Slowest relaxation of a stirred mixture of 3 species

N particles react by
2A ⇌ 2B, k = 4 forward, 9 back
2A ⇌ B + C, k = 2 forward, 9 back
2A ⇌ 2C, k = 1 forward, 9 back
at rates k·nn′/N, or k·n(n − 1)/N for like reactants. Bound the master equation's least nonzero decay rate Δ, over all compositions, as N → ∞.

All bounds are rounded outwards (lower ones down, upper ones up). The percentage width comes from the printed bounds.

Write dp/dt = −Hp/N. Detailed balance holds at A:B:C = 3:2:1, so H is similar to a sum of positive terms hᵢⱼ, one for each pair of particles. Two particles: H = [[14,−18,−9,−18], [−8,18,0,0], [−4,0,9,0], [−2,0,0,18]] on AA,BB,BC,CC; and H = 0 on any other pair. So a pair term has norm at most 30.311.

Upper bounds. The fractions obey a′ = −14a² + 18b² + 18bc + 18c², b′ = 10a² − 18b² − 9bc, c′ = 4a² − 9bc − 18c². Near an equilibrium, linear observables are eigenfunctions up to an error of order 1/√N, so each nonzero eigenvalue x of the linearized dynamics is at least Δ. Its matrix is minus the Jacobian. For example, by composition A:B:C,
3:2:1 has [[28,−30,−24], [−20,27,6], [−8,3,18]]/2, x(2x² − 73x + 468) = 0, so Δ ≤ (73 − √1585)/4 ≤ 8.297.

Lower bounds. H² sums products of pair terms that coincide (≥ 0), share one particle (T) or are disjoint (R ≥ 0). If T + tR ≥ κH for n particles and some fixed t, averaging over the n-subsets of N particles gives T + tR(n − 3)/(N − 3) ≥ κH(N − 2)/(n − 2). For large N the left side is at most H², so Δ ≥ κ/(n − 2). For n = 3, κ is the least generalized eigenvalue away from the zero mode. On the classes of connected states on which H acts:
AAA,ABB,ABC,ACC: H = [[42,−18,−9,−18], [−24,18,0,0], [−12,0,9,0], [−6,0,0,18]], T = [[1176,−504,−252,−504], [−672,288,144,288], [−336,144,72,144], [−168,72,36,72]], κ²(κ − 28) = 0, κ = 0
AAB,AAC,BBB,BBC,BCC,CCC: H = [[14,0,−54,−18,−18,0], [0,14,0,−18,−18,−54], [−8,0,54,0,0,0], [−4,−8,0,36,0,0], [−2,−4,0,0,36,0], [0,−2,0,0,0,54]], T = [[324,216,−1944,−486,−324,0], [108,108,0,−324,−486,−1944], [−288,0,1944,0,0,0], [−108,−144,0,810,0,0], [−36,−108,0,0,810,0], [0,−72,0,0,0,1944]], (2κ − 45)(κ − 36)²(κ² − 9κ − 324) = 0, κ = (9 − 9√17)/2
That proves nothing.
For n = 4, t = 1, κ is the least generalized eigenvalue away from the zero mode. On the classes of connected states on which H acts:
the 9 states connected to AAAA: κ = 3.622
AAAB,AAAC,ABBB,ABBC,ABCC,ACCC: H = [[42,0,−54,−18,−18,0], [0,42,0,−18,−18,−54], [−24,0,54,0,0,0], [−12,−24,0,36,0,0], [−6,−12,0,0,36,0], [0,−6,0,0,0,54]], T + R = [[2148,648,−3456,−990,−828,0], [324,1500,0,−828,−990,−3456], [−1536,0,2808,288,288,0], [−660,−1104,432,1242,432,864], [−276,−660,216,216,1026,432], [0,−384,0,72,72,2160]], 2κ⁵ − 319κ⁴ + 18317κ³ − 447300κ² + 3913920κ + 186624 = 0, κ = −0.04742
That proves nothing.

Lower bounds on Δ as n grows. Knabe's version uses only the n-particle gap ε and the pair term's norm, and the other columns are κ/(n − 2):
n | largest matrix | gap ε of H ≥ | Knabe (ε − 30.311)/(n − 2) | t = 0 | t = 1 | t = 100 | seconds
3 | 6 | 8.023 | none | fails (≈ −14) | fails (≈ −14) | fails (≈ −14) | 0.01
4 | 9 | 18.19 | none | fails (≈ −2.8) | fails (≈ −0.024) | fails (≈ −0.024) | 0.01
5 | 12 | 27.72 | none | 1.61 | 3.58 | 8.09 | 0.02
7 | 20 | 45.39 | 3.0158 | 3.86 | 5.67 | 8.232 | 0.03
10 | 36 | 70.71 | 5.04 | 4.89 | 6.70 | 8.262 | 0.03
15 | 72 | 112.4 | 6.31 | 5.47 | 7.33 | 8.277 | 0.06
25 | 182 | 195.5 | 7.18 | 5.84 | 7.76 | 8.286 | 0.3

So 8.286 ≤ Δ ≤ 8.297, a width of 0.13% of the upper bound. A worst state (uncertified) at n = 25, t = 100 has mean composition 48:33:19%, against 50:33:17% for the best equilibrium above.